Which operators carry a lower bound: 8 electrons in 7 orbitals of methylhydrazine with its N3–H9 bond stretched to 1.85 Å

Methylhydrazine (CH₆N₂, SMILES CNN, with its heavy atoms numbered from the left), with its N3–H9 bond stretched from 1.02 to 1.85 Å. Bond lengths in Å: N2–N3 1.42; N3–H8 1.03. We keep 8 electrons in 7 localized RHF/def2-SVP orbitals, and freeze the other 18. Filled in the mean field: 1 = σ(N2–N3), 2 = σ(N3–H8), 3 = σ(N3–H9), 4 = sp(N3). Empty: 5 = σ*(N3–H9), 6 = σ*(N2–N3), 7 = σ*(N3–H8).

Let a_p and b_p remove an up and a down electron from orbital p, and E_pq = a_p†a_q + b_p†b_q. Then H = Σ h_pq E_pq + ½ Σ (pq|rs) (E_pq E_rs − δ_qr E_ps) is defined by these rounded integrals, with h_pq = h_qp and (pq|rs) = (qp|rs) = (rs|pq). Any others are set to zero. That can drop small repulsion integrals, apart from their mean field, which we add to h. With that and the rounding, this H is only a model of the active space. Energies are in millihartree.
h11 = −4298, h22 = −4352, h33 = −3272, h44 = −4132, h55 = −3187, h66 = −3337, h77 = −3160, h12 = −206, h13 = −74, h14 = −133, h15 = −37, h16 = 625, h17 = 23, h23 = −83, h24 = −160, h25 = −47, h26 = 41, h27 = −684, h34 = −96, h35 = −906, h36 = 48, h37 = 5, h45 = −17, h46 = 17, h47 = 12, h56 = −73, h57 = 59, h67 = −68
(11|11) = 774, (11|22) = 466, (11|33) = 382, (11|44) = 504, (11|55) = 409, (11|66) = 709, (11|77) = 434, (22|22) = 787, (22|33) = 404, (22|44) = 521, (22|55) = 424, (22|66) = 472, (22|77) = 679, (33|33) = 490, (33|44) = 427, (33|55) = 494, (33|66) = 378, (33|77) = 370, (44|44) = 769, (44|55) = 463, (44|66) = 520, (44|77) = 496, (55|55) = 530, (55|66) = 413, (55|77) = 391, (66|66) = 711, (66|77) = 442, (77|77) = 655
(12|12) = 21, (13|13) = 17, (14|14) = 27, (15|15) = 18, (16|16) = 188, (17|17) = 18, (23|23) = 28, (24|24) = 30, (25|25) = 28, (26|26) = 26, (27|27) = 164, (34|34) = 29, (35|35) = 179, (37|37) = 16, (45|45) = 37, (46|46) = 36, (47|47) = 31, (56|56) = 21, (57|57) = 18, (67|67) = 22
(11|12) = 38, (11|14) = 18, (11|24) = −18, (11|26) = −41, (11|27) = 108, (11|35) = 145, (11|36) = −24, (11|46) = −43, (11|47) = −32, (11|57) = −28, (22|14) = −21, (22|16) = −121, (22|17) = 27, (22|27) = 67, (22|35) = 159, (22|37) = 25, (22|45) = −17, (22|46) = 35, (22|47) = 33, (22|56) = 26, (33|13) = 19, (33|15) = 19, (33|16) = −77, (33|23) = 30, (33|25) = 23, (33|27) = 76, (33|34) = 25, (33|35) = 21, (33|45) = 26, (33|67) = 17, (44|14) = 30, (44|16) = −137, (44|17) = −29, (44|24) = 38, (44|26) = 20, (44|27) = 134, (44|35) = 175, (44|37) = −19, (44|56) = 25, (44|57) = −32, (44|67) = 46, (55|16) = −90, (55|23) = 23, (55|25) = 18, (55|27) = 98, (55|34) = 18, (55|35) = 25, (55|45) = 21, (55|67) = 18, (66|12) = 25, (66|17) = −16, (66|26) = −30, (66|27) = 118, (66|35) = 148, (66|36) = −19, (66|46) = −33, (66|47) = −22, (66|57) = −26, (77|16) = −110, (77|17) = 21, (77|23) = −17, (77|27) = 20, (77|35) = 142, (77|37) = 22, (77|46) = 20, (77|47) = 28, (77|56) = 20
(12|26) = −21, (12|27) = 18, (13|15) = 16, (13|56) = −15, (14|16) = −15, (14|46) = −26, (15|56) = −16, (16|27) = −53, (16|35) = −58, (16|67) = −15, (17|67) = −16, (23|25) = 27, (23|27) = 18, (23|57) = 16, (24|26) = 17, (24|27) = 15, (24|47) = 20, (25|45) = 15, (25|57) = 18, (26|67) = 18, (27|35) = 60, (27|37) = −17, (34|45) = 32, (36|56) = 15, (46|47) = 18

E₀ is the lowest energy of this finite-basis H for 8 electrons with total spin 0. ⟨H⟩ is linear in the moments γ_pq = ⟨E_pq⟩ and Γ(pq|rs) = ⟨E_pq E_rs⟩ − δ_qr γ_ps, the spin-free one- and two-electron reduced density matrices (RDMs). As H is real, we can take the state to be real, with γ_pq = γ_qp and Γ(pq|rs) = Γ(rs|pq) = Γ(qp|sr). Minimizing ⟨H⟩ over all values of the moments that meet a chosen set of necessary conditions is a semidefinite program, and gives a lower bound (the variational 2-RDM method, or bootstrap).

Our operators are the excitations E_pq, the triplet excitations M_pq = √6 b_p†a_q, the singlet pairs S_pq = b_q a_p + b_p a_q, the triplet pairs T_pq = √6 a_q a_p, the hole pairs S† and T†, and c_p = √2 a_p and c†. The square roots only clear fractions. Averaging a state over all directions of its spin leaves γ and Γ unchanged, so we always do so, for trial states too. Then γ and Γ determine the averages of our operators' products. Normal ordering gives
⟨M_pq†M_rs⟩ = 3δ_pr γ_qs − Γ(qp|rs) − 2Γ(qs|rp)
⟨S_pq†S_rs⟩ = Γ(pr|qs) + Γ(ps|qr)
⟨T_pq†T_rs⟩ = Γ(pr|qs) − Γ(ps|qr)
For holes, add 2δ_pq w_rs + 2δ_rs w_pq − δ_ps w_rq − δ_rq w_ps to each Γ(pq|rs), where w = δ − γ.

The N-representability conditions that we impose are:
- Sum rules, two for the number of electrons and one for the total spin: Σ γ_pp = 8, Σ_r Γ(pq|rr) = 7γ_pq and Σ_r Γ(pr|rq) = −2γ_pq.
- Box bounds: 0 ≤ γ_pp ≤ 2, 0 ≤ Γ(pp|qq) ≤ 4, and any other γ is within ±1 and Γ within ±2.
- ⟨A†A⟩ ≥ 0 for each single operator A above.
- The square O†O has ⟨O†O⟩ ≥ 0 for every real combination O of the operators in a chosen basis, so that their moment matrix ⟨A†B⟩ is positive semidefinite. It has a block for each type of operator, and the constant 1 counts as type E. Complete blocks give the P (S, T), Q (S†, T†) and G (E, M) conditions.

This H is small enough to diagonalize, so we do that first. To make a trial state, we take the main kets of the exact lowest state, and optimize and round their amplitudes. This trial state, which we don't normalize, gives an upper bound. In its kets, pq creates the singlet pair a_p†b_q† + a_q†b_p†, and pp creates a_p†b_p†.
ψ = 200|11 22 33 44⟩ − 60|11 22 44 55⟩ − 19|22 33 44 66⟩ − 17|11 33 44 77⟩ − 6|11 22 34 55⟩ + 6|22 44 55 66⟩ − 5|11 22 33 55⟩ − 5|11 27 35 44⟩ + 5|11 44 55 77⟩ − 4|11 22 33 66⟩ − 4|11 22 44 57⟩ − 4|13 22 44 55⟩ + 4|16 22 35 44⟩ + 4|16 27 33 44⟩ + 3|11 22 33 45⟩ − 3|11 22 33 77⟩ − 3|11 23 44 77⟩ − 2|11 22 33 67⟩ − 2|11 22 44 77⟩ − 2|11 24 33 77⟩ − 2|11 33 44 55⟩ − 2|11 33 44 66⟩ − 2|14 22 33 66⟩ + 2|33 44 66 77⟩ + |11 22 44 56⟩ + |11 24 33 55⟩ − |12 33 44 66⟩ − |12 33 44 77⟩ − |16 27 44 55⟩ − |16 35 44 77⟩ − |22 33 44 55⟩ + |27 35 44 66⟩
Its energy is U ≈ −18879.402, and its correlation energy, counted from its first ket, is 103. The orbitals hold 1.98, 1.98, 1.83, 2.00, 0.17, 0.02 and 0.02 electrons. By the gap we mean U minus the lower bound, and by a gain or loss a rise or fall of the lower bound. We also use E₀ to judge our progress and decide when to stop.

We start with all 211 operators in the basis. The bound is then −18889.08, and the gap is 9.68. Adding the T1 and T2 conditions as well, ⟨O†O + OO†⟩ ≥ 0 for every cubic O, would leave 2.076. The question is which of our operators the bound needs, if we let the gap grow to a limit of about 26.8. Choices are made before rounding, and ties or very near ties are broken arbitrarily. Gains, losses and computed bounds follow from the rounded gaps, so a very small gain or loss shows as zero. Moments, matrix entries, weights and other diagnostics are each rounded from unrounded values, so they can disagree in the last digits, or show as zero when small. Numbers are computed in floating point unless they are called proved. Proved bounds are rounded outwards, and the windows between them come from the printed numbers, as do percentages. By the minimizer we mean the optimal moments, taken near their analytic centre if they aren't unique.

Leaving aside the smallest blocks:
block | operators | gap without it | gap with no other block
E | 50 | 222.3 | 109.1
M | 49 | 14.67 | 1431
S | 28 | 12.66 | 6313
S† | 28 | 25.85 | 4952
T | 21 | 9.68 | 15342
T† | 21 | 11.12 | 14249

The dual solution is a certificate: it writes ⟨H⟩ as the bound plus nonnegative terms, such as weighted squares. A term's slack is its value in ψ, so the slacks add up to the gap and show where the bound, or ψ, falls short. In a tight certificate, an operator's square can therefore have a large weight only if the operator nearly annihilates ψ. A certificate's split into squares isn't unique, so squares that we quote in different places can come from different splits.

These are some of the certificate's main squares:
weight | operator | slack
500 | E16 + 0.18 E11 + 0.16 E66 − 0.44 + … | 0.5
436 | E27 − 0.2 E77 − 0.18 E22 + 0.43 + … | 0.6
167 | E35 − 0.44 E33 − 0.42 E55 + 0.32 + … | 0.8
125 | E22 + 0.94 E77 − 0.25 E23 − 2.12 + … | 0.4
95 | E11 + 0.93 E66 − 0.27 E26 − 2.22 + … | 0.4
79 | S66 + 0.13 S77 + 0.1 S11 + 0.09 S67 + … | 0.5
18 | S33† − 0.6 S35† + 0.34 S13† + 0.3 S55† + … | 0.1
11 | M35 + 0.5 M77 + 0.47 M55 − 0.3 M53 + … | 0.2
The sum E11 + E66 counts the electrons in σ(N2–N3) and σ*(N2–N3) together, and that number fluctuates much less than its parts: its variance is 0.0031 in ψ, against 0.040 for E11 alone.
The sum E22 + E77 counts the electrons in σ(N3–H8) and σ*(N3–H8) together, and that number fluctuates much less than its parts: its variance is 0.0035 in ψ, against 0.037 for E77 alone.
The sum E33 + E55 counts the electrons in σ(N3–H9) and σ*(N3–H9) together, and that number fluctuates much less than its parts: its variance is 0.0071 in ψ, against 0.31 for E33 alone.

We first remove the whole of blocks T, c and c†, which leaves a gap of 9.68. We then try removing each operator in turn, and drop E44, M66, S15, S25, S36, S37, S45, S46, S47, S56, T14† and T56†, which add little. That leaves a gap of 9.80. From here we remove one operator at a time. Removing an operator is like adding an infinite ε to its diagonal entry in the moment matrix. As ε grows, the bound falls at the rate Z, the operator's diagonal entry in the certificate's Gram matrix. But Z shrinks as other operators take over, at first over the range r = −Z/(dZ/dε). So Zr is a rough guide to the loss. It is usually too low, and far too low if the others can't take over fully. One extra solve gives Z and r for every operator, from the interior-point solver's Hessian on the central path at a barrier weight of gap/200. The first time, we try every removal by solving again. After that we try the four with the least Zr, five at random, and those that lost least when last tried. We take the one that loses least, and the tables show it with a random sample of the others that we tried.

Next we remove these, with the gap after each: M71 → 9.82; T24† → 9.84; M15 → 9.86; M63 → 9.87; S36† → 9.90; M13 → 9.93; M64 → 9.95; M74 → 9.97; M56 → 10.00; T67† → 10.04; S17 → 10.07; S26 → 10.10; T12† → 10.14; M62 → 10.18; S13 → 10.23; T57† → 10.27; M34 → 10.32; S57 → 10.37; M65 → 10.42; S27 → 10.47; M17 → 10.52; E52 → 10.58; S12 → 10.64; S34 → 10.69; S67 → 10.75.

With 139 operators left, the gap is 10.75. We try 10 removals, and show 5.
operator | Z | r | Zr | loss
E43 | 10 | 0.024 | 0.24 | 0.30
E53 | 22 | 0.68 | 15 | 76.7
M11 | 8.1 | 0.014 | 0.11 | 0.20
M21 | 2.8 | 0.036 | 0.10 | 0.06
S15† | 5.3 | 0.017 | 0.090 | 0.06
We remove M21, which moves an electron from σ(N2–N3) to σ(N3–H8) and flips its spin.

Next we remove these, with the gap after each: M76 → 10.87; M51 → 10.94; M47 → 11.00.

With 135 operators left, the gap is 11.00. We try 11 removals, and show 6.
operator | Z | r | Zr | loss
E34 | 2.1 | 0.10 | 0.21 | 0.23
E41 | 14 | 0.018 | 0.25 | 0.30
E43 | 11 | 0.026 | 0.29 | 0.31
M46 | 3.0 | 0.037 | 0.11 | 0.08
M52 | 0.032 | 2.6 | 0.083 | 0.06
T27† | 51 | 0.011 | 0.56 | 0.32
We remove M52, which moves an electron from σ(N3–H8) to σ*(N3–H9) and flips its spin.

With 134 operators left, the gap is 11.06. We try 13 removals, and show 7.
operator | Z | r | Zr | loss
E22 | 138 | 0.018 | 2.5 | 3.75
M11 | 7.2 | 0.015 | 0.11 | 0.20
M26 | 4.6 | 0.032 | 0.15 | 0.17
M41 | 1.9 | 0.053 | 0.10 | 0.11
M46 | 2.9 | 0.037 | 0.11 | 0.07
S15† | 4.8 | 0.020 | 0.10 | 0.07
T23† | 5.3 | 0.038 | 0.20 | 0.29
We remove S15†, which puts a singlet pair into σ(N2–N3) and σ*(N3–H9).
The new minimizer has γ15 = 0.010 (0.000 in ψ; coefficient −74 in ⟨H⟩, counting every term with this moment) and γ45 = 0.047 (0.026 in ψ; coefficient −34 in ⟨H⟩). For A = S11†, B = S15†, C = S14† and D = S66†,
⟨A†A⟩ = 4 − 4γ11 + 2Γ(11|11) = 0.0450
⟨A†B⟩ = −2γ15 + 2Γ(11|15) = −0.0097, ⟨B†B⟩ = 2 − γ11 − γ55 + Γ(11|55) + Γ(15|51) = 0.012
⟨A†C⟩ = −2γ14 + 2Γ(11|14) = −0.0062, ⟨B†C⟩ = −γ45 + Γ(11|45) + Γ(14|51) = −0.0076, ⟨C†C⟩ = 2 − γ11 − γ44 + Γ(11|44) + Γ(14|41) = 0.007
⟨A†D⟩ = 2Γ(16|16) = −0.403, ⟨B†D⟩ = 2Γ(16|56) = 0.003, ⟨C†D⟩ = 2Γ(16|46) = 0.033, ⟨D†D⟩ = 4 − 4γ66 + 2Γ(66|66) = 3.93
So O = A + 0.8B + 0.7C + 0.1D has ⟨O†O⟩ = −0.013, against 0.013 in ψ.

Next we remove these, with the gap after each: S16 → 11.16; S14 → 11.24; M46 → 11.32; M32 → 11.41; M41 → 11.51; M73 → 11.59; T25† → 11.69; M43 → 11.80; M36 → 11.91; S24 → 12.01; T45† → 12.11; T15† → 12.18; S56† → 12.29; M14 → 12.40; M26 → 12.51; M67 → 12.61; M31 → 12.73; M37 → 12.83; T17† → 12.98; E63 → 13.13.

With 113 operators left, the gap is 13.13. We try 9 removals, and show 5.
operator | Z | r | Zr | loss
E21 | 19 | 0.024 | 0.46 | 0.57
E61 | 8.0 | 1.8 | 14 | 23.5
S23 | 0.13 | 1.2 | 0.16 | 0.15
S35 | 5.4 | 0.027 | 0.15 | 1.01
T27† | 18 | 0.0086 | 0.15 | 0.13
We remove T27†, which puts a triplet pair into σ(N3–H8) and σ*(N3–H8).
The new minimizer has γ55 = 0.205 (0.175 in ψ) and γ77 = 0.031 (0.021 in ψ). For A = T27† and B = T35†,
⟨A†A⟩ = 6 − 3γ22 − 3γ77 + Γ(22|77) − Γ(27|72) = 0
⟨A†B⟩ = Γ(23|75) − Γ(25|73) = −0.0087, ⟨B†B⟩ = 6 − 3γ33 − 3γ55 + Γ(33|55) − Γ(35|53) = 0.007
So O = A + 0.7B has ⟨O†O⟩ = −0.0088, against 0.0033 in ψ.

Next we remove T47†, which leaves a gap of 13.36.

With 111 operators left, the gap is 13.36. We try 9 removals, and show 8.
operator | Z | r | Zr | loss
E11 | 156 | 0.028 | 4.4 | 7.94
E45 | 11 | 0.047 | 0.52 | 0.71
M45 | 2.7 | 0.053 | 0.14 | 0.14
M53 | 0.78 | 0.30 | 0.23 | 0.27
M54 | 0.058 | 2.2 | 0.13 | 0.12
S23 | 0.12 | 1.2 | 0.14 | 0.12
S17† | 12 | 0.024 | 0.29 | 0.30
T34† | 7.0 | 0.035 | 0.25 | 0.20
We remove M54, which moves an electron from sp(N3) to σ*(N3–H9) and flips its spin.

Next we remove these, with the gap after each: M45 → 13.59; M25 → 13.68.

With 108 operators left, the gap is 13.68. We try 9 removals, and show 7.
operator | Z | r | Zr | loss
E15 | 16 | 0.034 | 0.54 | 2.16
E67 | 27 | 0.026 | 0.70 | 5.51
M24 | 2.7 | 0.051 | 0.14 | 0.15
M53 | 0.42 | 0.28 | 0.12 | 0.15
M61 | 0.48 | 1.0 | 0.48 | 0.48
S23 | 0.12 | 1.2 | 0.14 | 0.12
T46† | 6.5 | 0.084 | 0.55 | 0.53
We remove S23, which takes a singlet pair from σ(N3–H8) and σ(N3–H9).
The new minimizer has Γ(27|27) = −0.194 (−0.168 in ψ; coefficient 164 in ⟨H⟩) and Γ(47|47) = −0.08 (−0.03 in ψ; coefficient 31 in ⟨H⟩). For A = S77, B = S22, C = S23 and D = S44,
⟨A†A⟩ = 2Γ(77|77) = 0.04712
⟨A†B⟩ = 2Γ(27|27) = −0.3881, ⟨B†B⟩ = 2Γ(22|22) = 3.937
⟨A†C⟩ = 2Γ(27|37) = 0.0845, ⟨B†C⟩ = 2Γ(22|23) = −0.009, ⟨C†C⟩ = Γ(22|33) + Γ(23|32) = 1.80
⟨A†D⟩ = 2Γ(47|47) = −0.1525, ⟨B†D⟩ = 2Γ(24|24) = 0.021, ⟨C†D⟩ = 2Γ(24|34) = 0.00, ⟨D†D⟩ = 2Γ(44|44) = 3.92
So O = A + 0.1B − 0.05C + 0.04D has ⟨O†O⟩ = −0.00075, against 0.0062 in ψ.

With 107 operators left, the gap is 13.80. We try 13 removals, and show 8.
operator | Z | r | Zr | loss
E36 | 27 | 0.046 | 1.2 | 79.3
E65 | 2.3 | 0.17 | 0.39 | 0.56
M24 | 2.6 | 0.052 | 0.14 | 0.14
M35 | 4.2 | 0.033 | 0.14 | 0.26
M53 | 0.41 | 0.28 | 0.11 | 0.15
S25† | 22 | 0.039 | 0.86 | 0.96
S37† | 2.5 | 0.14 | 0.35 | 0.38
S44† | 70 | 0.18 | 13 | 12.98
We remove M24, which moves an electron from sp(N3) to σ(N3–H8) and flips its spin.

Next we remove these, with the gap after each: M53 → 14.09; M35 → 14.21; M57 → 14.37; T23† → 14.59.

With 102 operators left, the gap is 14.59. We try 11 removals, and show 6.
operator | Z | r | Zr | loss
E23 | 44 | 0.042 | 1.8 | 2.94
E56 | 36 | 0.064 | 2.3 | 3.59
M11 | 10 | 0.016 | 0.16 | 0.30
M75 | 0.43 | 0.50 | 0.22 | 0.26
S46† | 10 | 0.038 | 0.38 | 0.71
T34† | 4.5 | 0.039 | 0.18 | 0.19
We remove T34†, which puts a triplet pair into σ(N3–H9) and sp(N3).
The new minimizer has γ45 = 0.051 (0.026 in ψ; coefficient −34 in ⟨H⟩) and γ55 = 0.208 (0.175 in ψ). For A = T35† and B = T34†,
⟨A†A⟩ = 6 − 3γ33 − 3γ55 + Γ(33|55) − Γ(35|53) = 0.006
⟨A†B⟩ = −3γ45 + Γ(33|45) − Γ(34|53) = −0.0178, ⟨B†B⟩ = 6 − 3γ33 − 3γ44 + Γ(33|44) − Γ(34|43) = 0.019
So O = A + 0.7B has ⟨O†O⟩ = −0.010, against 0.0040 in ψ.

Next we remove T13†, which leaves a gap of 15.00.

With 100 operators left, the gap is 15.00. We try 12 removals, and show 8.
operator | Z | r | Zr | loss
M11 | 10 | 0.016 | 0.16 | 0.29
M12 | 3.5 | 0.080 | 0.28 | 0.33
M72 | 0.26 | 1.0 | 0.26 | 0.28
M75 | 0.43 | 0.51 | 0.22 | 0.26
S16† | 16 | 0.016 | 0.26 | 0.73
S17† | 13 | 0.024 | 0.31 | 0.27
S55† | 5.4 | 1.2 | 6.5 | 14.38
S57† | 0.19 | 1.6 | 0.30 | 0.37
We remove M75, which moves an electron from σ*(N3–H9) to σ*(N3–H8) and flips its spin.
The new minimizer has Γ(77|77) = 0.024 (0.016 in ψ) and Γ(22|77) = 0.014 (0.008 in ψ). For A = M22, B = M77, C = M23 and D = M75,
⟨A†A⟩ = 3γ22 − 3Γ(22|22) = 0.0154
⟨A†B⟩ = −Γ(22|77) − 2Γ(27|72) = −0.01380, ⟨B†B⟩ = 3γ77 − 3Γ(77|77) = 0.0206
⟨A†C⟩ = 3γ23 − 3Γ(22|23) = 0.0109, ⟨B†C⟩ = −Γ(23|77) − 2Γ(27|73) = −0.0024, ⟨C†C⟩ = 3γ33 − 2Γ(22|33) − Γ(23|32) = 0.055
⟨A†D⟩ = −Γ(22|57) − 2Γ(25|72) = −0.0046, ⟨B†D⟩ = 3γ57 − 3Γ(57|77) = 0.0646, ⟨C†D⟩ = −Γ(23|57) − 2Γ(27|53) = −0.055, ⟨D†D⟩ = 3γ55 − 2Γ(55|77) − Γ(57|75) = 0.56
So O = A + B − 0.3C − 0.13D has ⟨O†O⟩ = −0.0022, against 0.0032 in ψ.

Next we remove these, with the gap after each: M42 → 15.54; M12 → 15.81; M11 → 16.13; M72 → 16.40; M27 → 16.73; S57† → 17.09; M23 → 17.41; T26† → 17.76; T46† → 17.87; T16† → 18.01; T36† → 18.30; T37† → 18.67; T35† → 18.67; S27† → 19.09; S33 → 19.48.

With 84 operators left, the gap is 19.48. We try 11 removals, and show 8.
operator | Z | r | Zr | loss
E15 | 42 | 0.065 | 2.7 | 14.7
E21 | 28 | 0.037 | 1.0 | 2.94
E71 | 0.21 | 1.7 | 0.36 | 0.50
E77 | 160 | 0.11 | 18 | 76.7
M22 | 50 | 0.038 | 1.9 | 2.79
M61 | 0.59 | 1.0 | 0.59 | 0.52
S55 | 0.45 | 0.48 | 0.22 | 0.40
S55† | 6.1 | 1.9 | 12 | 32.0
We remove S55, which takes a singlet pair from σ*(N3–H9). That makes E65 matter more: its loss rises from 1.17 to 29.8.
The new minimizer has Γ(56|56) = −0.040 (0.00 in ψ; coefficient 21 in ⟨H⟩), Γ(11|11) = 1.97, Γ(14|14) = 0.01, Γ(15|15) = −0.06, Γ(16|16) = −0.221, Γ(44|44) = 1.95, Γ(45|45) = −0.10, Γ(46|46) = −0.088, Γ(55|55) = 0.193 and Γ(66|66) = 0.0298. For O = S66 + 0.3 S55 + 0.1 S11 + 0.06 S44,
⟨O†O⟩ = 2Γ(66|66) + 0.18Γ(55|55) + 0.02Γ(11|11) + 0.0072Γ(44|44) + 1.2Γ(56|56) + 0.4Γ(16|16) + 0.24Γ(46|46) + 0.12Γ(15|15) + 0.072Γ(45|45) + 0.024Γ(14|14) = 0.148 (diagonal) − 0.172 (cross terms) = −0.024, against 0.037 in ψ.

With 83 operators left, the gap is 19.88. We try 9 removals, and show 6.
operator | Z | r | Zr | loss
E71 | 0.21 | 1.7 | 0.36 | 0.49
M44 | 23 | 0.048 | 1.1 | 1.54
M61 | 0.61 | 0.93 | 0.57 | 0.49
S35 | 1.9 | 0.14 | 0.27 | 0.63
S55† | 6.3 | 1.9 | 12 | 86.9
S67† | 0.46 | 2.2 | 1.0 | 1.62
We remove M61, which moves an electron from σ(N2–N3) to σ*(N2–N3) and flips its spin.
The new minimizer has Γ(13|36) = −0.016 (0.000 in ψ; coefficient 0 in ⟨H⟩), γ33 = 1.805 (1.828 in ψ), Γ(11|66) = 0.018 (0.006 in ψ), γ11 = 1.97, γ66 = 0.037, Γ(16|16) = −0.224, Γ(16|33) = −0.006, Γ(16|61) = −0.002 and Γ(33|33) = 1.798. For O = M16 − 0.8 M33 − 0.1 M61,
⟨O†O⟩ = [3γ66 − 2Γ(11|66) − Γ(16|61)] + 0.64[3γ33 − 3Γ(33|33)] + 0.01[3γ11 − 2Γ(11|66) − Γ(16|61)] + 1.44[2Γ(13|36) + Γ(16|33)] + 0.6Γ(16|16) = 0.077 + 0.013 + 0.059 − 0.055 − 0.134 = −0.040, against 0.014 in ψ.

Next we remove these, with the gap after each: M16 → 20.51; E71 → 21.00; S16† → 21.58; E62 → 22.18; S35 → 22.87; E32 → 23.65.

With 76 operators left, the gap is 23.65. We try 15 removals, and show 8.
operator | Z | r | Zr | loss
E34 | 4.9 | 0.19 | 0.93 | 1.10
E42 | 18 | 0.080 | 1.4 | 1.65
E51 | 0.36 | 1.3 | 0.47 | 0.72
E76 | 24 | 0.029 | 0.70 | 66.7
M22 | 44 | 0.050 | 2.2 | 3.39
S22 | 0.62 | 1.3 | 0.81 | 1.05
S66 | 46 | 0.11 | 5.1 | 3.10
S77 | 25 | 0.045 | 1.1 | 1.01
We remove E51, which moves an electron from σ(N2–N3) to σ*(N3–H9).

Next we remove these, with the gap after each: S77 → 25.32; S22 → 25.47; S44 → 25.99.

Every removal that we try now would take the gap past our limit, so we stop. A check of all the removals shows that the cheapest, of E34, would raise it to 26.90. We end with these 72 operators, for which the bound is −18905.39 and the gap is 25.99:
Block E: all but E32, E44, E51, E52, E62, E63 and E71
Block M: M22, M33, M44, M55, M77
Block S: S11, S66
Block S†: all but S15†, S16†, S27†, S36†, S56† and S57†

Losses don't add. Two operators that can stand in for each other lose more together than the sum, and two that need each other lose less. We try a random 40 of the 1647 pairs that share an orbital or a block. These are the three that lose most relative to the sum, the two that lose least, and three more at random:
A | B | without A | without B | without both
E13 | E33 | 10.7 | 39.9 | 107.0
E21 | S12† | 4.2 | 1.26 | 12.0
E25 | E57 | 85.9 | 149.1 | 173.9
E26 | E27 | 356 | 215.7 | 594
E42 | E73 | 1.72 | 1.96 | 3.66
E45 | S44† | 6.2 | 20.4 | 115.5
M44 | S47† | 1.75 | 1.21 | 3.07
S45† | S55† | 4.1 | 120.9 | 122.8

The sum-of-squares certificate for the conditions that we chose, rounded to rational numbers and verified in exact arithmetic, proves E₀ ≥ −18905.39. These are some of its main squares:
weight | operator | slack
443 | E16 + 0.26 E66 + 0.26 E11 − 0.72 + … | 1.3
374 | E27 − 0.27 E77 − 0.15 E22 + 0.38 + … | 1.7
175 | E35 − 0.41 E55 − 0.4 E33 + 0.41 + … | 1.2
165 | E77 + 0.92 E22 + 0.29 E42 − 1.83 + … | 1.0
156 | E11 + 0.82 E66 − 0.36 E26 − 2.6 + … | 0.9
127 | S22† + 0.13 S11† + 0.13 S44† + 0.13 S77† + … | 1.6
The sum E11 + E66 counts the electrons in σ(N2–N3) and σ*(N2–N3) together, and that number fluctuates much less than its parts: its variance is 0.0031 in ψ, against 0.042 for E66 alone.

With the trial state, we have proved −18905.39 ≤ E₀ ≤ −18879.40, a window of 25.99, or 25% of ψ's correlation energy. Our earlier diagonalization gave E₀ ≈ −18881.28, so the lower bound is off by 24.11 and the upper by 1.88.